Entropy of ternary arrays with restricted plaquette sums

Each site of the infinite square lattice holds 0, 1 or 2, and every 2×2 block must sum to 4, 7 or 8. All such arrays have weight 1. Bound κ = lim Z^(1/N), where Z sums these weights on a rectangle of N sites with free boundaries. The entropy per site is ln κ.

Bounds are rounded outwards (lower ones down, upper ones up), and the gaps between them come from the printed numbers.

Let λₙ and μₙ be the growth factors of Z per row on an open strip and on a cylinder, with rows of n sites. Building Z column by column instead uses a matrix S that is symmetric, because the weights are mirror symmetric. Rayleigh's principle for S, with half of a strip as trial vector, gives κ^(n−m) ≥ λₙ/λₘ for odd m < n, and tr Sⁿ gives κⁿ ≤ μₙ for even n (Calkin–Wilf).

Each growth factor is the top eigenvalue of a transfer matrix T. Rows equivalent under spatial symmetry form one class, as do those joined by a slash, which continue alike. Entry (i, j) sums the weights of all rows of class j that can follow one of class i. Rows that are forbidden, or that nothing can follow, are left out.

Strip of 1, on 0, 1, 2: T = [1 1 1; 1 1 1; 1 1 1], so λ₁ = 3.
Strip of 2, on 00, 01, 02/11, 12, 22: T = [0 0 0 0 1; 0 0 0 2 0; 0 0 3 0 0; 0 2 0 0 1; 1 0 0 2 1], so λ₂ = 3. Closing it changes nothing, so μ₂ = λ₂.
Strip of 3, on 000, 001, 002, 010/101, 011/102, 012, 020/111/202, 021/112, 022, 121/212, 122, 222: T = [0 0 0 0 0 0 0 0 0 0 0 1; 0 0 0 0 0 0 0 0 0 0 1 0; 0 0 0 0 0 0 0 0 1 0 0 0; 0 0 0 0 0 0 0 0 0 2 0 0; 0 0 0 0 0 0 0 2 0 0 0 0; 0 0 0 0 0 1 0 0 0 0 1 0; 0 0 0 0 0 0 3 0 0 0 0 0; 0 0 0 0 2 0 0 0 1 0 0 0; 0 0 1 0 0 0 0 2 1 0 0 0; 0 0 0 2 0 0 0 0 0 0 0 1; 0 1 0 0 0 1 0 0 0 0 1 1; 1 0 0 0 0 0 0 0 0 2 2 1] has the characteristic factor x⁷ − 3x⁶ − 8x⁵ + 22x⁴ + 10x³ − 27x² + 4, so λ₃ ≈ 3.3911.
Cylinder of 3, on 000, 001, 002, 011, 012, 022, 111, 112, 122, 222: T = [0 0 0 0 0 0 0 0 0 1; 0 0 0 0 0 0 0 0 1 0; 0 0 0 0 0 1 0 0 0 0; 0 0 0 0 0 0 0 1 0 0; 0 0 0 0 1 0 0 0 0 0; 0 0 1 0 0 1 0 0 0 0; 0 0 0 0 0 0 1 0 0 0; 0 0 0 1 0 0 0 0 0 0; 0 1 0 0 0 0 0 0 0 1; 1 0 0 0 0 0 0 0 3 1] has the characteristic factor x⁴ − x³ − 5x² + x + 1, so μ₃ ≈ 2.6764.
Cylinder of 4, on 0000, 0001, 0002, 0011, 0012, 0022, 0101, 0102/0111, 0112, 0121, 0122, 0202/1111, 0212/1112, 0222, 1122, 1212, 1222, 2222: T = [0 0 0 0 0 0 0 0 0 0 0 0 0 0 0 0 0 1; 0 0 0 0 0 0 0 0 0 0 0 0 0 0 0 0 1 0; 0 0 0 0 0 0 0 0 0 0 0 0 0 1 0 0 0 0; 0 0 0 0 0 0 0 0 0 0 0 0 0 0 1 0 0 0; 0 0 0 0 0 0 0 0 0 0 1 0 0 0 0 0 0 0; 0 0 0 0 0 1 0 0 0 0 0 0 0 0 0 0 0 0; 0 0 0 0 0 0 0 0 0 0 0 0 0 0 0 2 0 0; 0 0 0 0 0 0 0 0 0 0 0 0 2 0 0 0 0 0; 0 0 0 0 0 0 0 0 2 0 0 0 0 0 0 0 0 0; 0 0 0 0 0 0 0 0 0 1 0 0 0 0 0 0 1 0; 0 0 0 0 1 0 0 0 0 0 0 0 0 0 1 0 0 0; 0 0 0 0 0 0 0 0 0 0 0 3 0 0 0 0 0 0; 0 0 0 0 0 0 0 2 0 0 0 0 0 1 0 0 0 0; 0 0 1 0 0 0 0 0 0 0 0 0 2 1 0 0 0 0; 0 0 0 1 0 0 0 0 0 0 2 0 0 0 0 0 0 0; 0 0 0 0 0 0 2 0 0 0 0 0 0 0 0 0 0 1; 0 1 0 0 0 0 0 0 0 1 0 0 0 0 0 0 1 1; 1 0 0 0 0 0 0 0 0 0 0 0 0 0 0 2 4 1] has the characteristic factor x⁷ − 3x⁶ − 10x⁵ + 24x⁴ + 18x³ − 35x² + 4, so μ₄ ≈ 3.8109.

Each eigenvalue lies between a Rayleigh quotient and the largest ratio (Tv)ᵢ/vᵢ of a positive vector (Collatz–Wielandt), and what follows uses those enclosures unrounded, or the exact values. The table takes the best m, and gives the least gap so far in ln κ over the entropy, Δ ≈ 0.300 per site.
n | m | κ ≥ | κ ≤ | gap/Δ | time
2 | 1 | 1.0000 | 1.7321 | 183% | <0.01 s
3 | 1 | 1.0631 | – | 163% | <0.01 s
4 | 3 | 1.2614 | 1.3972 | 34% | <0.01 s
5 | 3 | 1.2865 | – | 28% | <0.01 s
6 | 5 | 1.3253 | 1.3592 | 8.4% | <0.01 s
7 | 5 | 1.3324 | – | 6.6% | <0.01 s
8 | 7 | 1.3432 | 1.3524 | 2.3% | 0.06 s
9 | 7 | 1.3453 | – | 1.8% | 0.09 s
10 | 9 | 1.3483 | 1.3510 | 0.67% | 0.8 s
11 | 9 | 1.3489 | – | 0.52% | 2 s
12 | 11 | 1.34988 | 1.35062 | 0.18% | 18 s

The trial vector may also weight the states 0, 1, 2 along each side of the strip: (0, 1, 2) lifts √(λ₅/λ₃) from 1.2865 to 1.3478.

Altogether 0.30001 ≤ ln κ ≤ 0.30057. With activities exp(∓0.1) for state 2, μ₁₂ gives κ ≤ 1.24175 and κ ≤ 1.47037. By convexity, with κ ≥ 1.34988, its share ρ of the sites obeys 0.834 ≤ ρ ≤ 0.855.